Ground-state bootstrap of a double well coupled to three harmonic modes

On the whole of ℝ⁴, with ħ = 1, H = ½(p_x² + p_y² + p_z² + p_w²) + V and
  V = 0.5(x² − 2)² + 0.5(y − x²/4)² + (z − x²/2)² + 0.25(w − z)².
Bound the ground energy E₀ on both sides.

Bounds, including derived ones, are rounded outwards (lower ones down, upper ones up). Widths and growth factors come from the printed numbers, and keep two significant digits.

Expanded, V = 0.78125x⁴ − 0.25x²y − x²z − 2x² + 0.5y² + 1.25z² − 0.5zw + 0.25w² + 2. The ground state is invariant under x → −x. The partial derivatives of V are
  V_x = 3.125x³ − 0.5xy − 2xz − 4x
  V_y = −0.25x² + y
  V_z = −x² + 2.5z − 0.5w
  V_w = −0.5z + 0.5w
Stationarity, ⟨[H, O]⟩ = 0, gives
  O = xp_x: ⟨p_x²⟩ = 3.125⟨x⁴⟩ − 0.5⟨x²y⟩ − 2⟨x²z⟩ − 4⟨x²⟩
  O = yp_y: ⟨p_y²⟩ = −0.25⟨x²y⟩ + ⟨y²⟩
  O = zp_z: ⟨p_z²⟩ = −⟨x²z⟩ + 2.5⟨z²⟩ − 0.5⟨zw⟩
  O = wp_w: ⟨p_w²⟩ = −0.5⟨zw⟩ + 0.5⟨w²⟩
  O = p_y: −0.25⟨x²⟩ + ⟨y⟩ = 0
  O = p_z: −⟨x²⟩ + 2.5⟨z⟩ − 0.5⟨w⟩ = 0
So E₀ = ⟨ε⟩, with ε = 2.34375x⁴ − 0.625x²y − 2.5x²z − 4x² + y² + 2.5z² − zw + 0.5w² + 2.

Every state has ⟨O†O⟩ ≥ 0, and the ground state also has ⟨O†[H, O]⟩ ≥ 0, as O cannot lower its energy. For O = ∂_x + W, with a polynomial W, these are ⟨P⟩ ≥ 0 and ⟨N⟩ ≥ 0, where
  P = xV_x + W² − W_x, N = ½V_xx − 2WV_x + 0.5|∇W|², and likewise in the other variables.

From below:
  O = ∂_x + 0.2x: P₁ = 3.125x⁴ − 0.5x²y − 2x²z − 3.96x² − 0.2
  O = ∂_y + 0.9y − 0.2x²: P₂ = 0.04x⁴ − 0.61x²y + 1.81y² − 0.9
  O = ∂_z + 1.5z − 0.2w − 0.6x²: P₃ = 0.36x⁴ − 2.8x²z + 0.24x²w + 4.75z² − 1.1zw + 0.04w² − 1.5
  O = ∂_w − 0.2z + 0.6w − 0.2x²: P₄ = 0.04x⁴ + 0.08x²z − 0.24x²w + 0.04z² − 0.74zw + 0.86w² − 0.6
  ε − 0.5P₁ − 0.5P₂ − 0.5P₃ − 0.5P₄ = 0.56125x⁴ − 0.07x²y − 0.14x²z − 2.02x² + 0.095y² + 0.105z² − 0.08zw + 0.05w² + 3.6
This equals 1.43 + vᵀGv, where the positive pivots of G's Gaussian elimination show that it is a sum of squares:
  v = (w, z, y, x², 1), G = [0.05, −0.04, 0, 0, 0; −0.04, 0.105, 0, −0.07, 0; 0, 0, 0.095, −0.035, 0; 0, −0.07, −0.035, 0.56125, −1.01; 0, 0, 0, −1.01, 2.17], pivots ≈ 0.050, 0.073, 0.095, 0.48, 0.050
Hence E₀ ≥ 1.43.

From above:
  O = ∂_x + 1.56x: N₅ = −9.75x⁴ + 1.56x²y + 6.24x²z + 17.1675x² − 0.25y − z − 0.7832
  O = ∂_y + 0.997y + 0.049z + 0.042w + 0.015x²: N₆ = 0.0075x⁴ + 0.4685x²y + 0.0245x²z + 0.021x²w + 0.00045x² − 1.994y² − 0.098yz − 0.084yw + 0.999087
  O = ∂_z + 0.049y + 1.57z − 0.131w − 0.007x²: N₇ = −0.014x⁴ + 0.098x²y + 3.175x²z − 0.269x²w + 0.000098x² − 0.245yz + 0.049yw − 7.85z² + 2.225zw − 0.131w² + 2.492231
  O = ∂_w + 0.042y − 0.131z + 0.686w + 0.058x²: N₈ = 0.058x²z − 0.058x²w + 0.006728x² + 0.042yz − 0.042yw − 0.131z² + 0.817zw − 0.686w² + 0.4947605
  −ε − 0.245N₅ − 0.561N₆ − 0.373N₇ − 0.967N₈ − 0.182V_y − 0.158V_z − 0.329V_w = 0.0460145x⁴ − 0.0565825x²y − 0.2829055x²z + 0.144642x²w − 0.00933248x² + 0.118634y² + 0.105749yz + 0.069461yw + 0.554727z² − 0.619964zw + 0.212225w² − 0.12075y + 0.0145z − 0.0855w − 3.7766393735
This equals −3.84 + vᵀGv:
  v = (w, z, y, x², 1), G = [0.212225, −0.309982, 0.0347305, 0.072321, −0.04275; −0.309982, 0.554727, 0.0528745, −0.14145275, 0.00725; 0.0347305, 0.0528745, 0.118634, −0.02829125, −0.060375; 0.072321, −0.14145275, −0.02829125, 0.0460145, −0.00466624; −0.04275, 0.00725, −0.060375, −0.00466624, 0.0633606265], pivots ≈ 0.21, 0.10, 0.0077, 0.0070, 0.014
Hence E₀ ≤ 3.84.

Give weight 1 to x and weight 2 to y, z, w and each momentum. Both conditions, for all O up to a total weight, and stationarity, for products of two such O, form a semidefinite program in the moments. Its least and greatest ⟨H⟩ bound E₀, and its duals are checked exactly. The width between the bounds is relative to the zero-point energy, E₀ − min V ≈ 2.96.

constraints | free moments | lower | upper | width | seconds
⟨V⟩ with position moments only | 14 | 0 | none | — | 0.02
weight 2, without ⟨O†[H, O]⟩ ≥ 0 | 8 | 1.68 | none | — | 0.03
weight 2 (10 operators) | 8 | 1.68 | 3.43 | 0.59 | 0.07
weight 3 (18 operators) | 24 | 2.83 | 3.33 | 0.17 | 0.1
weight 4 (54 operators) | 62 | 2.95558 | 2.9612 | 0.0019 | 2
weight 5 (90 operators) | 172 | 2.955673 | 2.955718 | 1.5×10⁻⁵ | 12

Trial states give E₀ ≤ 3.08 (Hartree product) and E₀ ≤ 2.955706 (26 oscillator states a variable). The bootstrap's upper bound passes the first at weight 4.

With constraints left out at weight 4, each bound's distance from the opposite end of the best interval, [2.955673, 2.955706], grows by the factor in brackets:

restriction | lower | upper
no product of two momenta | 2.930 (×200) | 3.06 (×19)
no O above weight 2 mixes variables | 2.880 (×600) | 3.16 (×37)
⟨O†O⟩ only without momenta | 2.26 (×5500) | 3.046 (×16)
⟨O†[H, O]⟩ ≥ 0 only to weight 3, stationarity kept | 2.921 (×280) | 3.21 (×46)
⟨O†O⟩ only to weight 3 | 2.9513 (×35) | 3.030 (×13)

The same constraints bound other means. The further columns are uncertified.

mean of | certified at weight 4 | a loose optimum at weight 2, without ⟨O†[H, O]⟩ ≥ 0 | Hartree product state
y | [0.3089, 0.3112] | 0.51 | 0.29
z | [0.6178, 0.6224] | 1.02 | 0.58
w | [0.6178, 0.6224] | 1.02 | 0.58
x² | [1.2356, 1.2448] | 2.03 | 1.16
y² | [0.6104, 0.6121] | 0.76 | 0.58
z² | [0.7863, 0.7928] | 1.37 | 0.65
w² | [1.2010, 1.2077] | 1.81 | 1.04
x²y² | [0.8127, 0.8210] | not fixed | 0.68
zw | [0.5399, 0.5465] | 1.14 | 0.34

The covariance of x² and y² is in [0.050, 0.067], so they are correlated. O = x + 0.05xy + 0.12xz + 0.06xw − 0.13x³ has zero mean, ⟨O[H, O]⟩ ≤ 0.2907 and ⟨O²⟩ ≥ 1.0016, so E₁ − E₀ ≤ 0.291 (diagonalization gives 0.251). The variance of z is at least 0.398, so the dipole sum rule makes its polarizability at least 4 × 0.398² ≥ 0.633.